Chiral Rabi model with a Stark term and a cross-Kerr term: lowest level of a sector

A doublet (σz = ±1, σ₊ = σ₋† = |↑⟩⟨↓|) couples to untruncated oscillators a and b. In units of a's quantum,
H = a†a + b†b + 2.5σz + 0.5σz a†a + 0.1a†a b†b + 1.5(aσ₊ + a†σ₋) + 1.5(b†σ₊ + bσ₋).
Enclose the lowest energy E among the states that H connects to |0,1,↓⟩ (no quanta in a, one in b).

Bounds are rounded outwards (lower ones down, upper ones up). Gaps, misses and percentage errors come from the printed numbers.

aσ₊ annihilates |0,1,↓⟩, and b†σ₊ and a†σ₋ alternately generate |0,1,↓⟩, |0,2,↑⟩, |1,2,↓⟩, |1,3,↑⟩, |2,3,↓⟩, …. In this chain d(n) = ⟨n|H|n⟩ and β(n) = ⟨n−1|H|n⟩², counting sites from 0.
|j,j+1,↓⟩: d(2j) = j + (j+1) − 2.5 − 0.5j + 0.1j(j+1) = 0.1j² + 1.6j − 1.5, β(2j) = 2.25j.
|j,j+2,↑⟩: d(2j+1) = j + (j+2) + 2.5 + 0.5j + 0.1j(j+2) = 0.1j² + 2.7j + 4.5, β(2j+1) = 2.25(j+2).
Thus d = −1.5, 4.5, 0.2, 7.3, 2.1, 10.3, 4.2, 13.5, … and β = 0, 4.5, 2.25, 6.75, 4.5, 9, 6.75, 11.25, ….

For any weight q > 0, a link can lower the energy by at most qψ(n)² + (β/q)ψ(n−1)², by a completed square. So H ≥ diag R, with R(n) = d(n) − q(n) − β(n+1)/q(n+1) and q(0) = 0. The weights q(2j) = 1.2j and q(2j+1) = 2.5(j+2) give
R(2j) = 0.1j² + 1.6j − 1.5 − 1.2j − 0.9 = 0.1j² + 0.4j − 2.4,
R(2j+1) = 0.1j² + 2.7j + 4.5 − 2.5(j+2) − 1.875 = 0.1j² + 0.2j − 2.375.
So R = −2.4, −2.375, −1.9, −2.075, −1.2, … and E ≥ R(0) = −2.4.

Now keep sites 0 to 5 exact. For the tail, q(2j) = 1.5j and q(2j+1) = 2.5(j+2) give
R(2j) = 0.1j² + 1.6j − 1.5 − 1.5j − 0.9 = 0.1j² + 0.1j − 2.4,
R(2j+1) = 0.1j² + 2.7j + 4.5 − 2.5(j+2) − 1.5 = 0.1j² + 0.2j − 2.
Beyond site 5, R(n) ≥ R(6) = −1.2 ≥ x = −2.319, so there the pivots of H − x, eliminated inwards by p(n) = d(n) − x − β(n+1)/p(n+1), are at least q(n). From q(6) = 4.5, rounding down:
p(5): 12.619 − 6.75/4.5 → 11.119
p(4): 4.419 − 9/11.119 → 3.609
p(3): 9.619 − 4.5/3.609 → 8.372
p(2): 2.519 − 6.75/8.372 → 1.712
p(1): 6.819 − 2.25/1.712 → 5.504
p(0): 0.819 − 4.5/5.504 → 0.001
All are positive, so E ≥ −2.319. The state ψ = (50, −19, 17, −5, 3, −1) has Σψ² = 3185 and Σdψ² = −3750 + 1624.5 + 57.8 + 182.5 + 18.9 + 10.3 = −1856, and the links subtract 2(950√4.5 + 323√2.25 + 85√6.75 + 15√4.5 + 3√9) ≥ 5522.8, so ⟨H⟩ ≤ (−1856 − 5522.8)/3185 ≤ −2.316.

The coupling lowers the level by S = d(0) − E ≈ 0.818. Each row is a separate certificate, whose pivots keep more digits than the worked ones.
last site kept | lower (pivots) | upper (chain cut there) | gap/S | time
1 | −2.35 | −2.17 | 0.22 | 3 ms
2 | −2.327 | −2.268 | 0.072 | 3 ms
4 | −2.3181 | −2.3158 | 0.0028 | 4 ms
5 | −2.31774 | −2.31746 | 3.4e-4 | 6 ms
7 | −2.3176712 | −2.3176680 | 3.9e-6 | 4 ms
9 | −2.317670280 | −2.317670262 | 2.2e-8 | 4 ms

The bound −2.4 misses by 10% of S, of which 66% is ⟨R⟩ − R(0) and 34% the dropped squares. Uncertified, ⟨a†a⟩ ≈ 0.104, ⟨b†b⟩ ≈ 1.23 and ⟨σz⟩ ≈ −0.750.

Second-order perturbation theory about site 0 gives −1.5 − 4.5/6 ≈ −2.2500, which is too high by 8.3% of S. Fourth order adds (4.5/6²)(4.5/6 − 2.25/1.7) ≈ −0.0717, and the sum, −2.3217, is too low by 0.49% of S.

With the couplings scaled by λ, new round weights, and the miss and S taken from each row's upper bound:
λ | bound from the least R | E | its miss/S
0.25 | −1.55625 | [−1.54716, −1.54715] | 19%
0.5 | −1.7250 | [−1.6920, −1.6919] | 17%
1.5 | −3.750 | [−3.470, −3.469] | 14%
2 | −5.500 | [−5.134, −5.133] | 10%
3 | −10.250 | [−9.649, −9.648] | 7.4%